Onsager's bound for 115 ions in an anisotropic harmonic trap

115 classical point ions move in three dimensions: 50 of kind A (charge q = 1), 40 of kind B (charge q = 2) and 25 of kind C (charge q = 3). A pair at distance r has the energy qq′/r, and the trap gives each particle q(x² + 2y² + 16z²)/2. Enclose the lowest energy E₀.

Bounds are rounded outwards (lower ones down, upper ones up), and the balanced spring constants down. Gaps come from the printed bounds, and shares of the gap are rounded so that they add up.

Onsager's idea is to smear each charge over a ball of radius a. By Newton's theorem that can only lower the repulsions, and it adds the self-energy 3q²/(5a). The result is a charged fluid, whose energy is convex in its density, so it can't lie below the fluid's equilibrium.

The fluid. A uniform ellipsoid with charge Q = 205 cancels the trap if its semi-axes have the product 3Q/19 = 615/19 and its depolarizing factors are 1/19, 2/19 and 16/19. The semi-axes X, Y, Z = 8.43555, 5.21208, 0.73621 balance spring constants of 0.99999, 1.99998, 15.99981, just below the true ones, which keeps the bound valid. Its energy is 0.9Q² R_F(X², Y², Z²) = 37822.5 × 0.2181486 ≈ 8250.93, with Carlson's elliptic integral.

Smearing also raises a particle's trap energy by (19/10)qa². The two costs are least at a³ = (3/19)q, when the ball has the fluid's density, and then total 0.9q²/a. The table uses the unrounded a.
kind | a | cost each | cost in all
A | 0.5405 | 1.66515 | 83.26
B | 0.681 | 5.28652 | 211.46
C | 0.7795 | 10.39095 | 259.77
Subtracting 554.49 gives E₀ ≥ 7696.4.

The best of 224 numerical descents gives 7696.4 ≤ E₀ ≤ 7709.5. Smearing adds 19.46 to each of its second moments Σqx², which the table compares with the fluid's.
axis | fluid's edge | farthest particle | fluid's moment | crystal's | smeared crystal's
x | 8.44 | 7.71 | 2917 | 2883 | 2902
y | 5.21 | 4.47 | 1114 | 1084 | 1103
z | 0.74 | 0.47 | 22.22 | 5.559 | 25.02

Overlapping balls account for 5.7% of the gap (uncertified, from unrounded values): 57 AA pairs within 1.08, the closest at 0.79 (0.7%); 76 AB pairs within 1.22, the closest at 0.94 (1.4%); 53 AC pairs within 1.32, the closest at 1.10 (0.5%); 31 BB pairs within 1.36, the closest at 1.13 (0.4%); 59 BC pairs within 1.46, the closest at 1.16 (1.9%) and 26 CC pairs within 1.56, the closest at 1.31 (0.8%). The rest is the smeared crystal's energy above the fluid's. Relative to the correlation energy, 541.4, by which the crystal undercuts the 8250.93 of the fluid, the gap is 2.4%. Other shapes, each at its best size, do no better:
smearing | lower bound | gap
hollow spheres | 7668.7 | 7.5%
Gaussian clouds | 7677.6 | 5.9%
balls of one radius, 0.695 | 7687.2 | 4.1%

By the virial theorem the trap holds a third of E₀, so in any ground state its energy is between 2565.4 and 2569.9.